Electrons at fillings 1/4, 4/11 and 2/3 of graphene's N = 3 Landau level, above a metal gate

Spin-polarized electrons on the infinite plane are confined to graphene's N = 3 Landau level, with ν particles per flux quantum. Lengths are in magnetic lengths ℓ, and energies in e²/ℓ. A metal plane at distance 0.6 gives each charge an opposite image. The pair potential is v(r) = 1/r − 1/√(r² + 1.44), with transform v̂(k) = 2π(1 − exp(−1.2k))/k. The level's form factor is F = 1 − (5/4)x + (1/4)x² − (1/96)x³, with x = k². We bound ε, the least interaction energy per particle less the uniform mean field, in this projected model.

Bounds are rounded outwards: lower ones and their terms down, and upper ones (the trial states' energies) up. Gaps and percentages come from the printed numbers.

The guiding centres Rⱼ have a structure factor s = ⟨|Σⱼ exp(ik·Rⱼ)|²⟩/N ≥ 0, averaged over angles and without the mean density's peak. Write x = k² and [f] = ∫s f exp(−x/2) dx. A particle has on average aₘ = 2ν − 2(−1)ᵐ + [Lₘ] ≥ 0 partners of relative angular momentum m, with Laguerre's Lₘ(x). The statistics make aₘ = 0 for even m. Pairs of holes can't be negative in number either, so aₘ ≥ 8 − 4/ν for odd m. With U = (1 − (5/4)x + (1/4)x² − (1/96)x³)² v̂/(4π), ε = ε₀ + [U]/2, where ε₀ = −½∫U exp(−x/2) dx = −0.13583, rounded down. Since s ≥ 0, any W ≤ U has [W] ≤ [U]. A certificate is a W whose moment the constraints bound from below. Interval arithmetic proves each inequality for all x > 0.

Those are the pair constraints. For three-fermion operators O, ⟨O†O + OO†⟩ ≥ 0 gives matrix conditions on the same unknowns. T2 is for a pair with odd m and a hole with angular momentum j about it, up to some m + j. Its diagonal is aₘ/4 + [ψ] ≥ 1, where ψ = 2(i!/(i + l)!) xˡ Lᵢ⁽ˡ⁾(x)² exp(−x/2), i = min(m, j) and l = |m − j|. T1 is for three particles, up to some total angular momentum, and starts with 3a₁ + a₃ ≥ 16 − 16/(3ν).

ν = 1/4.
W = 0.0637L₀ + 0.0262L₂ + 0.0162L₃ + 0.0341L₄ + 0.0322L₅ + 0.0171L₆ + 0.0032L₇ = 0.1927 − 0.5234x + 0.9251x²/2 − 0.9286x³/6 + 0.5636x⁴/24 − 0.202x⁵/120 + 0.0395x⁶/720 − 0.0032x⁷/5040 ≤ U

x | 0.5 | 1.1 | 2 | 4.7 | 7 | 10.6 | 15
U | 0.07695 | 0.00255 | 0.09826 | 0.04022 | 0.1556 | 1.774 | 1.430
W | 0.02871 | 0.00242 | 0.08326 | 0.03978 | 0.1321 | 1.766 | 1.061

So [W] = 0.179 − 0.3854ν + 0.0162a₃ + 0.0322a₅ + 0.0032a₇, and ε ≥ −0.13583 + 0.04132 = −0.09451.

ν = 4/11. Use T2 for m = 1 and j = 1, with ψ = 2(1 − x)² exp(−x/2). The optimum with pair constraints alone violates it, with a₁/4 + [ψ] = 0.814.
W = 0.036L₀ + 0.0101L₁ + 0.015L₂ + 0.022L₄ + 0.025L₅ + 0.0137L₆ + 0.0019L₇ + 0.0404ψ = 0.1237 − 0.3486x + 0.6424x²/2 − 0.6785x³/6 + 0.419x⁴/24 − 0.1471x⁵/120 + 0.027x⁶/720 − 0.0019x⁷/5040 + 0.0404ψ ≤ U

x | 0.5 | 1.1 | 2 | 5.2 | 7 | 11.8 | 15
U | 0.07695 | 0.00255 | 0.09826 | 0.00859 | 0.1556 | 2.229 | 1.430
W | 0.03235 | 0.00250 | 0.07882 | 0.00851 | 0.1388 | 2.222 | 1.215

So [W] = 0.1398 − 0.2474ν + 0.025a₅ + 0.0019a₇ + 0.0404(a₁/4 + [ψ] − 1), and ε ≥ −0.13583 + 0.02491 = −0.11092.

ν = 2/3. Use T2 for m = 3 and j = 2, with ψ = (2/3)x(3 − 3x + (1/2)x²)² exp(−x/2). The optimum with pair constraints alone violates it, with a₃/4 + [ψ] = 0.923.
W = 0.051L₀ + 0.0184L₂ + 0.01635L₃ + 0.0293L₄ + 0.0248L₅ + 0.0123L₆ + 0.0013L₇ + 0.021ψ = 0.15345 − 0.40995x + 0.70305x²/2 − 0.67305x³/6 + 0.3833x⁴/24 − 0.1259x⁵/120 + 0.0214x⁶/720 − 0.0013x⁷/5040 + 0.021ψ ≤ U

x | 0.5 | 1 | 2 | 4.9 | 8.3 | 15
U | 0.07695 | 0.00004 | 0.09826 | 0.02544 | 0.6013 | 1.430
W | 0.03770 | −0.00008 | 0.07638 | 0.02522 | 0.6008 | 1.380

So [W] = 0.0279 + 0.0111(a₃ − 2) + 0.0248(a₅ − 2) + 0.0013(a₇ − 2) + 0.021(a₃/4 + [ψ] − 1), and ε ≥ −0.13583 + 0.01395 = −0.12188.

Upper bounds come from Hartree–Fock states. Uniform occupation gives νε₀, and each density wave adds its direct energy less its exchange. Three crystals that converged poorly are left out.

State | ν = 1/4 | ν = 4/11 | ν = 2/3
uniform occupation | −0.0339 | −0.0493 | −0.0905
stripes | −0.0695 (period 6.4) | −0.0859 (period 6.6) | −0.1090 (period 6.5)
triangular Wigner crystal | −0.0539 | – | –
triangular crystal of 2-particle bubbles | −0.0793 | −0.0789 | −0.1079 (of holes)
triangular crystal of 3-particle bubbles | −0.0702 | −0.0894 | −0.1115 (of holes)
triangular crystal of 4-particle bubbles | −0.0492 | −0.0831 | −0.1064 (of holes)
triangular crystal of 5-particle bubbles | – | −0.0718 | −0.0993 (of holes)

Optimized lower bounds follow, first from the pair constraints up to a given m, and last with one group of them left out.

Constraints | ν = 1/4 | ν = 4/11 | ν = 2/3 | Time
s ≥ 0 alone | −0.1359 | −0.1359 | −0.1359 | –
m ≤ 1 | −0.1359 | −0.1359 | −0.1359 | 0.1 s
m ≤ 3 | −0.1359 | −0.1359 | −0.1359 | 0.1 s
m ≤ 5 | −0.1219 | −0.1280 | −0.1312 | 0.09 s
m ≤ 7 | −0.0942 | −0.1140 | −0.1226 | 0.1 s
m ≤ 11 | −0.0931 | −0.1131 | −0.1226 | 0.1 s
m ≤ 15 | −0.0930 | −0.1129 | −0.1225 | 0.1 s
m ≤ 19 | −0.0930 | −0.1129 | −0.1225 | 0.2 s
pairs and T1 to 15 | −0.0930 | −0.1118 | −0.1225 | 0.3 s
pairs and T2 to 4 | −0.0930 | −0.1106 | −0.1213 | 0.2 s
pairs and T2 to 10 | −0.0921 | −0.1047 | −0.1187 | 0.6 s
pairs and T1 to 15 and T2 to 16 | −0.0914 | −0.1039 | −0.1186 | 1.3 s
m ≤ 19 without the statistics' zeros | −0.0932 | −0.1139 | −0.1225 | –
m ≤ 19 without aₘ ≥ 0 | −0.1343 | −0.1345 | −0.1225 | –
m ≤ 19 without hole pairs | – | – | −0.1352 | –

With gaps relative to the best trial state's gain over uniform occupation:
At ν = 1/4, −0.0914 ≤ ε ≤ −0.0793 (27%); T1 and T2 close 12% of the gap that pairs leave.
At ν = 4/11, −0.1039 ≤ ε ≤ −0.0894 (36%); T1 and T2 close 38% of the gap that pairs leave.
At ν = 2/3, −0.1186 ≤ ε ≤ −0.1115 (34%); T1 and T2 close 35% of the gap that pairs leave.

The first amplitudes at the relaxations' optima are uncertified, and 0 means under 0.0005.

m | 1 | 3 | 5 | 7
pseudopotential Vₘ | 0.0540 | 0.0542 | 0.0586 | 0.0195
ν = 1/4: aₘ with pair constraints | 0.70 | 0 | 0 | 0
with T1 and T2 | 0.84 | 0 | 0 | 0
in the best trial state | 1.00 | 0.05 | 0.28 | 0.75
ν = 4/11: aₘ with pair constraints | 1.83 | 0 | 0 | 1.01
with T1 and T2 | 1.45 | 0.61 | 0 | 2.19
in the best trial state | 1.52 | 0.70 | 0.70 | 1.21
ν = 2/3: aₘ with pair constraints | 2.80 | 2.00 | 2.00 | 2.00
with T1 and T2 | 2.68 | 2.16 | 2.00 | 2.86
in the best trial state | 2.75 | 2.30 | 2.23 | 2.47